Hydrogen in a three-quarter ball with a harmonic potential: hypervirial bounds

In atomic units, H = −½∇² − 1/r + 0.005r² acts in the 3D continuum region r < 4, 0 < φ < 3π/2, with ψ = 0 at r = 4 and ψ = 0 on the flat part of the boundary. The wave function is regular at r = 0. Use moments of the density to locate E, the lowest level with the angular factor (sin θ)^(2/3) sin(2φ/3), and its force on the wall at r = R = 4, meaning −∂E/∂R at fixed potential. Levels are counted within that sector.

Bounds, including intermediate ones, are rounded outwards (lower ones down, upper ones up), and the e at which the search starts is rounded down. Gaps come from the printed numbers.

With r = 4x and e = 32E, u = r × (radial function) obeys −u″ + Qu = eu, where Q = (10/9)/x² − 8/x + (64/25)x². Let ∫u² dx = 1 and w = u′(1)². For g(0) = 0, the commutator with g∂ + ∂g gives ⟨Dg⟩ = g(1)w, where Dg = ½g‴ + 2(e − Q)g′ − Q′g. So
  g = x: w = 2e + 8⟨1/x⟩ − (256/25)⟨x²⟩
  g = x²: w = 4e⟨x⟩ − (20/9)⟨1/x⟩ + 24 − (384/25)⟨x³⟩
  g = x³: w = 6e⟨x²⟩ − 13/9 + 40⟨x⟩ − (512/25)⟨x⁴⟩
  g = x⁴: w = 8e⟨x³⟩ + (16/3)⟨x⟩ + 56⟨x²⟩ − (128/5)⟨x⁵⟩
  g = x⁵: w = 10e⟨x⁴⟩ + (190/9)⟨x²⟩ + 72⟨x³⟩ − (768/25)⟨x⁶⟩
  g = x⁶: w = 12e⟨x⁵⟩ + (440/9)⟨x³⟩ + 88⟨x⁴⟩ − (896/25)⟨x⁷⟩
  g = x⁷: w = 14e⟨x⁶⟩ + (275/3)⟨x⁴⟩ + 104⟨x⁵⟩ − (1024/25)⟨x⁸⟩
If Dg > 0 inside and g(1) ≤ 0, the two sides have opposite signs, so no level has that e. Dg is linear in e, so checking two energies excludes all between. The windows below are placed knowing the levels, from local-energy bounds.

The term 0.005r² is at least 0. Removing the wall at r = 4 lowers every level, to the Coulomb level n = 2/3 + 1 = 5/3, so E ≥ −1²/(2·(5/3)²) = −0.1800. The search therefore starts at e = −6.

g = x + 3x² − 32x³ + 65x⁴ − 53x⁵ + 16x⁶ has g(1) = 0 and
  x·Dg = e(2x + 12x² − 192x³ + 520x⁴ − 530x⁵ + 192x⁶) + 4/3 + (1064/9)x − (2800/3)x² + (564946/225)x³ − (692968/225)x⁴ + (51584/25)x⁵ − 1664x⁶ + (40704/25)x⁷ − (14336/25)x⁸.
At e = −6 that is 4/3 + (956/9)x − (3016/3)x² + (824146/225)x³ − (1394968/225)x⁴ + (131084/25)x⁵ − 2816x⁶ + (40704/25)x⁷ − (14336/25)x⁸, which stays above 1.3 on 0 < x < 1, coming closest near x = 0.
At e = −3 that is 4/3 + (1010/9)x − (2908/3)x² + (694546/225)x³ − (1043968/225)x⁴ + (91334/25)x⁵ − 2240x⁶ + (40704/25)x⁷ − (14336/25)x⁸, which stays above 0.43 on 0 < x < 1, coming closest near x = 0.40.
This excludes −6 ≤ e ≤ −3.

g = 2x + 7x² − 62x³ + 109x⁴ − 65x⁵ + 9x⁷ has g(1) = 0 and
  x·Dg = e(4x + 28x² − 372x³ + 872x⁴ − 650x⁵ + 126x⁷) + 4/9 + (2318/9)x − (5696/3)x² + (1060042/225)x³ − (119688/25)x⁴ + (52369/25)x⁵ − (9272/5)x⁶ + (9984/5)x⁷ − (9216/25)x⁹.
At e = −3 that is 4/9 + (2210/9)x − (5948/3)x² + (1311142/225)x³ − (185088/25)x⁴ + (101119/25)x⁵ − (9272/5)x⁶ + (8094/5)x⁷ − (9216/25)x⁹, which stays above 0.44 on 0 < x < 1, coming closest near x = 0.
At e = −2.5 that is 4/9 + (2228/9)x − (5906/3)x² + (1269292/225)x³ − (174188/25)x⁴ + (92994/25)x⁵ − (9272/5)x⁶ + (8409/5)x⁷ − (9216/25)x⁹, which stays above 0.25 on 0 < x < 1, coming closest near x = 0.38.
This excludes −3 ≤ e ≤ −2.5.

g = x + 2x² − 153x³ + 656x⁴ − 1062x⁵ + 753x⁶ − 197x⁷ has g(1) = 0 and
  x·Dg = e(2x + 8x² − 918x³ + 5248x⁴ − 10620x⁵ + 9036x⁶ − 2758x⁷) + 32/9 + 269x − (7864/3)x² + (357644/25)x³ − (2976104/75)x⁴ + (3850433/75)x⁵ − (186408/5)x⁶ + (815616/25)x⁷ − (674688/25)x⁸ + (201728/25)x⁹.
At e = 10 that is 32/9 + 289x − (7624/3)x² + (128144/25)x³ + (959896/75)x⁴ − (4114567/75)x⁵ + (265392/5)x⁶ + (126116/25)x⁷ − (674688/25)x⁸ + (201728/25)x⁹, which stays above 0.71 on 0 < x < 1, coming closest near x = 0.68.
At e = 12 that is 32/9 + 293x − (7576/3)x² + (82244/25)x³ + (1747096/75)x⁴ − (5707567/75)x⁵ + (355752/5)x⁶ − (11784/25)x⁷ − (674688/25)x⁸ + (201728/25)x⁹, which stays above 3.5 on 0 < x < 1, coming closest near x = 0.
This excludes 10 ≤ e ≤ 12.

Local-energy bounds show that the lowest level is the only one between e = −2.5 and 10, with the next Δ ≈ 32.6 higher. For each degree of g, linear programs extend chains of excluded windows inwards from those two values until the steps become small, each aimed part of the way to the known level and checked exactly. On what is left, any g with g(1) = 1 puts w between the extremes of Dg.
degree | new windows | e ≥ | e ≤ | gap/Δ | w ≥ | w ≤ | seconds
4 | 0 | −3 | 10 | 0.40 | 10 | 37 | 0.07
6 | 3 | −2 | 10 | 0.37 | 12 | 37 | 0.1
8 | 17 | −1.0 | 0.5 | 0.046 | 14.4 | 17.0 | 0.4
10 | 24 | 0.0438 | 0.0513 | 2.3e-4 | 16.257 | 16.272 | 0.6
12 | 12 | 0.04682 | 0.04721 | 1.2e-5 | 16.26318 | 16.26388 | 0.5
The best of these give 0.001463 ≤ E ≤ 0.001476, and the force w/(2R³) = w/128 lies between 0.1270560 and 0.1270616.

The eigenfunction has e ≈ 0.05, ⟨1/x⟩ ≈ 2.374, ⟨x⟩ ≈ 0.4956 and ⟨x²⟩ ≈ 0.2753 (uncertified), so the first relation reads w ≈ 0.10 + 18.99 − 2.82 ≈ 16.3.